Temple's bound for an excited level of Be₂HeH₆¹⁵⁺ as a piece of the honeycomb lattice

Nuclei 1–9, of charges 2, 1, 1, 1, 1, 1, 1, 4, 4, are fixed in the xy plane at (0,3), (1,2), (1,4), (3,0), (3,2), (3,4), (3,6), (4,1) and (4,5), with x in units of 0.25 and y in units of 0.25√3. An electron in ℝ³, at distances r₁, …, r₉ from them, has H = −½Δ − 2/r₁ − 1/r₂ − … − 1/r₇ − 4/r₈ − 4/r₉ in atomic units. We enclose the lowest level E that transforms like y under C₂v, about the centroid, from a trial function's mean ⟨H⟩ and variance σ².

Bounds are rounded outwards (lower ones down, upper ones up), and gaps come from the printed numbers. Each basis's ⟨H⟩ and Eckart's numerator are rounded up, and ρ and Eckart's denominator down.

The point group C₂v makes the sites within {2,3}, {4,7}, {5,6} and {8,9} equivalent. The distances, which the sums use unrounded, are
site | to 1 | to 2,3 | to 4,7 | to 5,6 | to 8,9 | others' charge/distance, summed
1 | – | 0.5 (×2) | 1.5 (×2) | 0.866 (×2) | 1.32 (×2) | 13.7
2 | 0.5 | 0.866 | 1, 1.80 | 0.5, 1 | 0.866, 1.5 | 17.0
4 | 1.5 | 1, 1.80 | 2.60 | 0.866, 1.73 | 0.5, 2.18 | 14.8
5 | 0.866 | 0.5, 1 | 0.866, 1.73 | 0.866 | 0.5, 1.32 | 19.2
8 | 1.32 | 0.866, 1.5 | 0.5, 2.18 | 0.5, 1.32 | 1.73 | 10.9

All trial functions below have E's symmetry. If ρ is at most the next level of that symmetry, then ⟨(H−E)(H−ρ)⟩ ≥ 0, so E ≥ ⟨H⟩ − σ²/(ρ − ⟨H⟩) once ⟨H⟩ < ρ. Birman–Schwinger with N Sturmian shells on each of the 9 sites and a bounded tail certifies these floors under the first three such levels:
N | lowest | second | third | time
2 | −32.4 | −20.5 | −19.9 | 20 ms
4 | −22.6 | −14.1 | −12.5 | 20 ms
6 | −20.1 | −12.8 | −10.8 | 80 ms
8 | −19.4 | −12.4 | −10.5 | 0.2 s
11 | −19.09 | −12.25 | −10.33 | 2.0 s
So take ρ = −12.3.

As a first trial function u, add up
e^(−15rᵢ²) for i = 4, and its negative for i = 7;
2e^(−2rᵢ²) + 2e^(−15rᵢ²) for i = 5, and its negative for i = 6;
2e^(−2rᵢ²) + 10e^(−15rᵢ²) for i = 8, and its negative for i = 9.
With T = −½Δ and V = T − H, normalized u has ⟨T⟩ = 7.75, ⟨V⟩ = 26.11, ‖Tu‖² = 184.0, 2⟨Tu,Vu⟩ = 633.2 and ⟨V²⟩ = 870.9. So ⟨H⟩ is in [−18.36, −18.35] and σ² = ‖Hu‖² − ⟨H⟩² ≈ 184.0 − 633.2 + 870.9 − 337.0, from unrounded integrals, is at most 84.8, which gives E ≥ −18.36 − 84.8/6.05 ≥ −32.4.

Now give each site Gaussians with exponents 0.15×2.5ʲ, j = 0–32 for s, 0–16 for p, 0–7 for d and 2–5 for f, and keep their combinations of that symmetry; the interval integrals take 52 s. Temple uses the Ritz vector, and Lehmann's bound is Temple's maximized over the basis, which grows in j or in angular momentum, whichever gives the smaller σ². The split is the percentage of σ² within 0.03 of a site, from 0.03 to 0.3, and beyond 0.3 (uncertified).
basis | size | ⟨H⟩ | σ² ≤ | split | Temple | Lehmann | its gap/(−E)
s, j≤4 | 20 | −18.14 | 68.7 | 39/53/8 | −30.0 | −22.9 | 25%
s, j≤7 | 32 | −18.84 | 49.2 | 86/13/1 | −26.4 | −21.6 | 15%
s, j≤11 | 48 | −18.86 | 10.7 | 90/6/4 | −20.5 | −20.1 | 6.6%
s, j≤16 | 68 | −18.864 | 2.02 | 50/30/20 | −19.18 | −19.15 | 1.5%
sp, j≤16 | 221 | −18.904 | 1.05 | 97/2/1 | −19.07 | −19.04 | 0.72%
sp, j≤21 | 241 | −18.9044 | 0.140 | 73/17/10 | −18.926 | −18.925 | 0.11%
sp, j≤26 | 261 | −18.90445 | 0.0487 | 24/48/28 | −18.9119 | −18.9110 | 0.035%
spd, j≤26 | 365 | −18.90496 | 0.0123 | 86/8/6 | −18.9069 | −18.9068 | 0.0097%
spd, j≤32 | 389 | −18.904963 | 0.00259 | 31/39/30 | −18.90536 | −18.90531 | 0.0018%
spdf, j≤32 | 461 | −18.904973 | 0.00139 | 51/26/23 | −18.90519 | −18.90518 | 0.0011%
In the last row Temple's bound is 0.00139/6.60 ≈ 0.00021 under ⟨H⟩, and beats the Sturmian floor −19.09.

Raising the top exponent from 349246 to 3.4×10⁷ divides σ² by 7.5 and lifts Temple's bound by 0.14, while the unrounded ⟨H⟩ moves by 1×10⁻⁷. A missing cusp costs variance in proportion to (charge × ψ)² at the site. The best ψ has |ψ| < 0.0001 at {1}, |ψ| = 0.25 at {2,3}, |ψ| = 0.50 at {4,7}, |ψ| = 0.79 at {5,6} and |ψ| = 3.2 at {8,9}, which, counting every site, predicts shares of <1%, <1%, <1%, <1% and 99%; within 0.03 of the sites, the row sp, j≤16 has <1%, <1%, <1%, <1% and 99%. In the row s, j≤7, Lehmann's vector cuts Temple's error, measured from −18.904973, 2.8-fold although only 43% of it is the wanted state; 54% is the last row's second Ritz state, at −12.2.

Leaving out some of the 461 functions moves the two unrounded bounds as follows:
left out | ⟨H⟩ rises by | Lehmann falls by
j>11 | 0.00010 | 0.54
exponents up to 0.375 | 4.0×10⁻⁷ | 6.0×10⁻⁷
p | 0.00081 | 0.012
d | 0.00020 | 0.0025
f | 1.0×10⁻⁵ | 0.00014
those on {1} | 2.8×10⁻⁶ | 6.5×10⁻⁵
those on {2,3} | 0.00040 | 0.0035
those on {4,7} | 0.0018 | 0.038
those on {5,6} | 0.0042 | 0.052
those on {8,9} | 0.54 | 0.99

The second level's floor from N = 2, −20.5, is under E itself and can't serve as ρ. With ρ = −14.1 from N = 4, Temple's last gap would be 0.00029 in place of 0.00021. Lehmann's method with two levels under ρ = −10.4 gives E ≥ −18.90513. Its floor for the second level of this symmetry, with the second Ritz value, puts that level in [−12.17391, −12.17367], which is [6.73106, 6.73146] above E. By Eckart's inequality, at most (⟨H⟩ − E)/(ρ − E) ≤ 0.00016/6.60 ≤ 2.5×10⁻⁵ of the last Ritz vector's squared norm lies outside the true state. Altogether −18.90513 ≤ E ≤ −18.904973.